The vorticity at which a superconducting disc nucleates in a non-uniform field

The linearized Ginzburg–Landau operator H = (−i∇ − A)² − 6r² acts on the continuum disc r < 1, with ∂ψ/∂r = 0 at r = 1. The field is B = 8 − 8r², plus a line of 2/3 flux quanta at the centre, where ψ vanishes, so A_φ = (2/3)/r + 4r − 2r³. Which angular factor e^(imφ) has the lowest level E, and what is E?

Bounds, including those on the potential, are rounded outwards (lower ones down, upper ones up). Gaps come from the printed numbers.

The enclosed flux is Φ = 2/3 + 4r² − 2r⁴ quanta, and sector m has the potential (m − Φ)²/r² − 6r². Since 2/3 ≤ Φ ≤ 8/3, any m < 0 or m > 3 has a higher potential everywhere than the nearer of those two, and can't be lowest. Put x = r² and write the radial function as r^|m − 2/3| f(x). For f > 0 obeying the boundary conditions, a sector's lowest level lies within the range of Hf/f (Barta). When its numerator and denominator are expanded in x^j(1 − x)^(n − j), with n the larger degree, Hf/f is a weighted mean of the ratios of their coefficients. Numerical solutions suggest separating the sectors at −1.

The potential alone exceeds 1.1 for m = 0.

m = 2: Hf = [−12x f″ − 28f′ − (32 − 46x + 48x² − 12x³)f]/3, with f′(1) = −(2/3)f(1).
  f = 6 − 5x + 3x² − x³, f′ = −5 + 6x − 3x²,
  Hf/f = (−52 + 196x − 458x² + 482x³ − 250x⁴ + 84x⁵ − 12x⁶)/(18 − 15x + 9x² − 3x³).
The ratios are −52/18 ≈ −2.89, −116/93 ≈ −1.25, −258/204 ≈ −1.26, −430/243 ≈ −1.77, −372/165 ≈ −2.25, −134/60 ≈ −2.23, −10/9 ≈ −1.11, all below −1.

m = 1: Hf = [−12x f″ − 16f′ − (8 − 34x + 48x² − 12x³)f]/3, with f′(1) = −(1/6)f(1).
  f = 7 − 3x + 4x² − 2x³, f′ = −3 + 8x − 6x²,
  Hf/f = (−8 + 38x − 230x² + 380x³ − 296x⁴ + 144x⁵ − 24x⁶)/(21 − 9x + 12x² − 6x³).
The ratios are −8/21 ≈ −0.38, −10/117 ≈ −0.09, −160/282 ≈ −0.57, −320/372 ≈ −0.86, −276/279 ≈ −0.99, −86/111 ≈ −0.77, 4/18 ≈ 0.22, all above −1.

m = 3: Hf = [−12x f″ − 40f′ − (56 − 58x + 48x² − 12x³)f]/3, with f′(1) = −(7/6)f(1).
  f = 20 − 28x + 24x² − 13x³ + 3x⁴, f′ = −28 + 48x − 39x² + 12x³,
  Hf/f = (232x − 1432x² + 2792x³ − 2410x⁴ + 1086x⁵ − 300x⁶ + 36x⁷)/(60 − 84x + 72x² − 39x³ + 9x⁴).
The ratios are 0/60 ≈ 0.00, 232/336 ≈ 0.69, −40/828 ≈ −0.05, −888/1161 ≈ −0.76, −922/993 ≈ −0.93, −232/513 ≈ −0.45, 42/147 ≈ 0.29, 4/18 ≈ 0.22, all above −1.

So the ground state has m = 2. Polynomials fitted to flatten Hf/f about the numerical energies, checked exactly, for it and for m = 1, which lies about 1.26 higher:
degree | E ≥ | E ≤ | m = 1 level ≥ | ≤ | E's gap/splitting | seconds
3 | −2.29 | −1.28 | −0.70 | −0.32 | 0.80 | 0.02
4 | −1.84 | −1.68 | −0.521 | −0.483 | 0.13 | 0.02
6 | −1.7590 | −1.7547 | −0.5016 | −0.4993 | 0.0034 | 0.02
8 | −1.756823 | −1.756762 | −0.500474 | −0.500446 | 4.8e-5 | 0.03
11 | −1.756792656 | −1.756792589 | −0.500459756 | −0.500459727 | 5.3e-8 | 0.05

The candidate sectors' lowest levels are about 6.208 (m = 0), −0.500 (m = 1), −1.757 (m = 2) and −0.183 (m = 3).

The lowest sector as B is scaled, with the flux line fixed:
factor | m | lower | upper
0.3 | 1 | −2.7870 | −2.7869
0.55 | 1 | −2.4055 | −2.4054
0.85 | 2 | −1.8367 | −1.8366
1 | 2 | −1.7568 | −1.7567
1.1 | 2 | −1.6032 | −1.6031